Delsarte–Yudin bounds for 57 pure states on ℂP³ with the frame potential (1 − r²)⁶

N = 57 pure states of a system with 4 levels act as classical particles. Unit vectors x and y have the distance r = √(1 − |⟨x,y⟩|²). The energy E sums (1 − r²)⁶ over all 1596 pairs, and E₀ is its minimum.

Bounds are rounded outwards (lower ones down, upper ones up). Gaps come from the printed bounds.

With t = |⟨x,y⟩|², a pair has f(t) = t⁶. The zonal polynomials of ℂP³ are P₁ = (4t − 1)/3, P₂ = (15t² − 10t + 1)/6, P₃ = (56t³ − 63t² + 18t − 1)/10, P₄ = (210t⁴ − 336t³ + 168t² − 28t + 1)/15, … By the addition theorem, each structure factor S_k = 1 + (2/57) Σ_pairs P_k(t) is a sum of squares. For h = Σ c_k P_k,
E = 1624.5 c₀ − 28.5 h(1) + Σ_pairs (f − h) + 28.5 Σ_(k≥1) c_k S_k,
so E₀ ≥ 1624.5 c₀ − 28.5 h(1) if h ≤ f and c₁, c₂, … ≥ 0.

Where should h touch f? The uniform moments are ⟨t^j⟩ = 1/4, 1/10, 1/20, 1/35, … If S₁ to S_m vanished, a particle's 56 partners would have Σ t^j = 57⟨t^j⟩ − 1 = 53/4, 47/10, 37/20, 22/35, … up to j = m. Rule m, the Gauss or Radau quadrature for these sums, puts w partners at each root t of a polynomial. As f's derivatives are nonnegative, its Hermite interpolant there is an h ≤ f. Each has c_k ≥ 0, and proves E₀ ≥ 28.5 Σ w f. The last column is the rule's own 1 + Σ w P_(m+1)(t), which no real configuration can make negative. All entries are calculated from the unrounded t and w.
m | polynomial | t (w) | f(t) | lower bound | S_(m+1)
1 | 224t − 53 | 0.237 (56) | 0.0001755 | 0.28 | −3.9
2 | t(265t − 94) | 0 (18.65), 0.355 (37.35) | 0, 0.001992 | 2.12 | −1.0
3 | 615t² − 290t + 17 | 0.069 (27.86), 0.403 (28.14) | 1.042×10⁻⁷, 0.004280 | 3.432 | 1.6
At m = 4, the rule has a root outside (0, 1). Rule 3 has S₅ = 1.7, S₆ = 0.064, S₇ = 1.3, S₈ = 1.1, S₉ = 0.88, and nothing negative up to k = 16, so by duality those degrees add nothing.

For an explicit h of degree 3, round the nodes to 0.1, 0.1, 0.4, 0.4 (doubled where h is tangent). Calculated unrounded and shown to 6 decimals, f's divided differences are
order 0: 0.000001, 0.000001, 0.004096, 0.004096
order 1: 0.00006, 0.01365, 0.06144
order 2: 0.0453, 0.1593
order 3: 0.38
h = 0.000001 + 0.00006(t − 0.1) + 0.0453(t − 0.1)² + 0.38(t − 0.1)²(t − 0.4)
= −0.001072 + 0.0252t − 0.1827t² + 0.38t³
= 0.005958 + 0.049693 P₁ + 0.09792 P₂ + 0.067857 P₃.
Here f − h = (t − 0.1)²(t − 0.4)² f⁽⁴⁾(ξ)/24 ≥ 0, h(1) = 0.221428 and E₀ ≥ 3.36.

The best of 1000 numerical descents has, numerically, 38 kinds of site, with t from 0 to 0.509. Its verified energy gives 3.432 ≤ E₀ ≤ 3.914. Relative to the upper bound, the gap is 93% at degree 1, 46% at 2 and 12% at 3.

Of the remaining gap of 0.482, Σ (f − h) supplies 90.0% (all shares are uncertified, and from unrounded values). Here the trial's pairs are assigned to the relaxed optimum's nearest shell in t:
r | partners, relaxed | partners, trial | share of gap
0.773 | 28.1 | 27.4 | 52.5%
0.965 | 27.9 | 28.6 | 37.5%
The S_k supply 10.0%. Forbidding P_k at degree 3 adds the last column to the relative gap. A 0 means zero within the solvers' tolerance.
k | c_k | relaxed S_k | trial S_k | share of gap | loss
1 | 0.0481 | 0 | 0.00013 | under 0.1% | 88%
2 | 0.0951 | 0 | 0.0048 | 2.7% | 81%
3 | 0.0609 | 0 | 0.020 | 7.3% | 34%

No slack term can exceed the gap, so a ground state has every r ≥ 0.26 (by interval bounds on the last f − h; the trial's least is 0.701) and S₁ ≤ 0.482/(28.5c₁) ≤ 0.36.